Temple–Kato bounds from the top down for a well between two plateaus

(a) A particle on the line has H = −d²/dx² + V with V = 36 tanh⁴x − 4 tanh x (ħ²/2m = 1). E₀ < E₁ < … are its levels. Starting from a crude lower bound on E₂, enclose E₁ and then E₀.
(b) As in (a), with V = 60 tanh⁴x − 4 tanh x.

Bounds are rounded outwards (lower ones down, upper ones up), and energy variances are rounded up. Gaps and percentages come from the rounded numbers as printed.

(a) Put t = tanh x ∈ (−1, 1), so that t′ = 1 − t² and V = 36t⁴ − 4t, which tends to 40 on the left and 32 on the right.

Let E₂ mean the edge of the continuum if there is no third level. The Rosen–Morse potential V₀ = 30t² − 10t/3 has levels eₙ = 30 − (5 − n)² − (25/9)/(5 − n)² while 5 − n > √15/3, and a continuum from 80/3. Since
  V − V₀ + 7 = 36t⁴ − 30t² − 2t/3 + 7 = 36(t² − 5/12)² + (3/4 − 2t/3) ≥ 0
min–max gives E₂ ≥ 1676/81 − 7 = 1109/81 > 27/2.

Write η for a state's mean energy and σ² for its variance. For χ = (t − 1/8)φ with φ = e^(x/2) sech⁴x, (H − 10)χ = (36t⁵ − 9t⁴/2 − 30t³ + 7t²/2 + 15t/4 − 7/32)φ. Averaging over the normalized φ², (n + 8)⟨tⁿ⁺¹⟩ = n⟨tⁿ⁻¹⟩ + ⟨tⁿ⟩, so ⟨t⟩ = 1/8, ⟨t²⟩ = 1/8, ⟨t³⟩ = 3/80, ⟨t⁴⟩ = 3/80, ⟨t⁵⟩ = 1/64, ⟨t⁶⟩ = 1/64, ⟨t⁷⟩ = 1/128, ⟨t⁸⟩ = 1/128, ⟨t⁹⟩ = 9/2048 and ⟨t¹⁰⟩ = 9/2048. Then
  ‖χ‖² = ⟨t² − t/4 + 1/64⟩ = 1/8 − 1/32 + 1/64 = 7/64
  (χ, (H − 10)χ) = ⟨36t⁶ − 9t⁵ − 471t⁴/16 + 29t³/4 + 53t²/16 − 11t/16 + 7/256⟩ = 9/16 − 9/64 − 1413/1280 + 87/320 + 53/128 − 11/128 + 7/256 = −7/128
  ‖(H − 10)χ‖² = ⟨1296t¹⁰ − 324t⁹ − 8559t⁸/4 + 522t⁷ + 2277t⁶/2 − 519t⁵/2 − 6745t⁴/32 + 315t³/8 + 401t²/32 − 105t/64 + 49/1024⟩ = 729/128 − 729/512 − 8559/512 + 261/64 + 2277/128 − 519/128 − 4047/512 + 189/128 + 401/256 − 105/512 + 49/1024 = 357/1024
so η₁ = 10 + (−7/128)/(7/64) = 19/2 and σ₁² = (357/1024)/(7/64) − (1/2)² = 47/16. As (H − E₁)(H − 27/2) ≥ 0, E₁ ≥ 19/2 − (47/16)/(27/2 − 19/2) = 561/64 > 8.765.

Now E₁ ≥ 26/3 serves in Temple's inequality for the lowest level. For ψ = φ = e^(x/2) sech⁴x, (H − 15/4)ψ = (36t⁴ − 20t²)φ. With the same moments,
  (ψ, (H − 15/4)ψ) = ⟨36t⁴ − 20t²⟩ = 27/20 − 5/2 = −23/20
  ‖(H − 15/4)ψ‖² = ⟨1296t⁸ − 1440t⁶ + 400t⁴⟩ = 81/8 − 45/2 + 15 = 21/8
so η = 15/4 − 23/20 = 13/5 and σ² = 21/8 − (23/20)² = 521/400. Thus E₀ ≥ 13/5 − (521/400)/(26/3 − 13/5) = 3473/1456 > 2.385.

Since E₀ ≤ 13/5, also (H − 13/5)(H − E₁) ≥ 0, and χ gives Kato's E₁ ≤ 19/2 + (47/16)/(19/2 − 13/5) = 5479/552 < 9.926.

So 2.385 ≤ E₀ ≤ 2.600, a gap of 6.2% of the zero-point energy (3.46). Numerically (uncertified) E₀ ≈ 2.5482. On the same scale the lower bound misses it by 4.7%, and the upper by 1.5%. The interval 8.765 ≤ E₁ ≤ 9.926, around the numerical 9.3910, is 17% of the numerical spacing.

(b) Put t = tanh x ∈ (−1, 1), so that t′ = 1 − t² and V = 60t⁴ − 4t, which tends to 64 on the left and 56 on the right.

The Rosen–Morse potential V₀ = 42t² − 4t has levels eₙ = 42 − (6 − n)² − 4/(6 − n)² while 6 − n > √2, and a continuum from 38. Since
  V − V₀ + 59/8 = 60t⁴ − 42t² + 59/8 = 60(t² − 7/20)² + 1/40 ≥ 0
min–max gives E₂ ≥ 103/4 − 59/8 = 147/8.

For χ = (t − 1/8)φ with φ = e^(x/2) sech⁵x, (H − 12)χ = (60t⁵ − 15t⁴/2 − 42t³ + 23t²/4 + 37t/8 − 3/32)φ. Averaging over the normalized φ², (n + 10)⟨tⁿ⁺¹⟩ = n⟨tⁿ⁻¹⟩ + ⟨tⁿ⟩, so ⟨t⟩ = 1/10, ⟨t²⟩ = 1/10, ⟨t³⟩ = 1/40, ⟨t⁴⟩ = 1/40, ⟨t⁵⟩ = 1/112, ⟨t⁶⟩ = 1/112, ⟨t⁷⟩ = 1/256, ⟨t⁸⟩ = 1/256, ⟨t⁹⟩ = 1/512 and ⟨t¹⁰⟩ = 1/512. Then
  ‖χ‖² = ⟨t² − t/4 + 1/64⟩ = 1/10 − 1/40 + 1/64 = 29/320
  (χ, (H − 12)χ) = ⟨60t⁶ − 15t⁵ − 657t⁴/16 + 11t³ + 125t²/32 − 43t/64 + 3/256⟩ = 15/28 − 15/112 − 657/640 + 11/40 + 25/64 − 43/640 + 3/256 = −131/8960
  ‖(H − 12)χ‖² = ⟨3600t¹⁰ − 900t⁹ − 19935t⁸/4 + 1320t⁷ + 8931t⁶/4 − 4509t⁵/8 − 11329t⁴/32 + 977t³/16 + 325t²/16 − 111t/128 + 9/1024⟩ = 225/32 − 225/128 − 19935/1024 + 165/32 + 8931/448 − 4509/896 − 11329/1280 + 977/640 + 65/32 − 111/1280 + 9/1024 = 8851/17920
so η₁ = 12 + (−131/8960)/(29/320) = 9613/812 and σ₁² = (8851/17920)/(29/320) − (131/812)² < 5.43. As (H − E₁)(H − 147/8) ≥ 0, E₁ ≥ 9613/812 − 5.43/(147/8 − 9613/812) > 11.007.

Now E₁ ≥ 11 serves in Temple's inequality for the lowest level. For ψ = φ = e^(x/2) sech⁵x, (H − 19/4)ψ = (60t⁴ − 30t² + t)φ. With the same moments,
  (ψ, (H − 19/4)ψ) = ⟨60t⁴ − 30t² + t⟩ = 3/2 − 3 + 1/10 = −7/5
  ‖(H − 19/4)ψ‖² = ⟨3600t⁸ − 3600t⁶ + 120t⁵ + 900t⁴ − 60t³ + t²⟩ = 225/16 − 225/7 + 15/14 + 45/2 − 3/2 + 1/10 = 2291/560
so η = 19/4 − 7/5 = 67/20 and σ² = 2291/560 − (7/5)² = 5967/2800. Thus E₀ ≥ 67/20 − (5967/2800)/(11 − 67/20) = 43/14 > 3.071.

Since E₀ ≤ 67/20, also (H − 67/20)(H − E₁) ≥ 0, and χ gives Kato's E₁ ≤ 9613/812 + 5.43/(9613/812 − 67/20) < 12.479.

So 3.071 ≤ E₀ ≤ 3.350, a gap of 6.9% of the zero-point energy (4.05). Numerically (uncertified) E₀ ≈ 3.2842. On the same scale the lower bound misses it by 5.3%, and the upper by 1.6%. The interval 11.007 ≤ E₁ ≤ 12.479, around the numerical 11.7501, is 17% of the numerical spacing.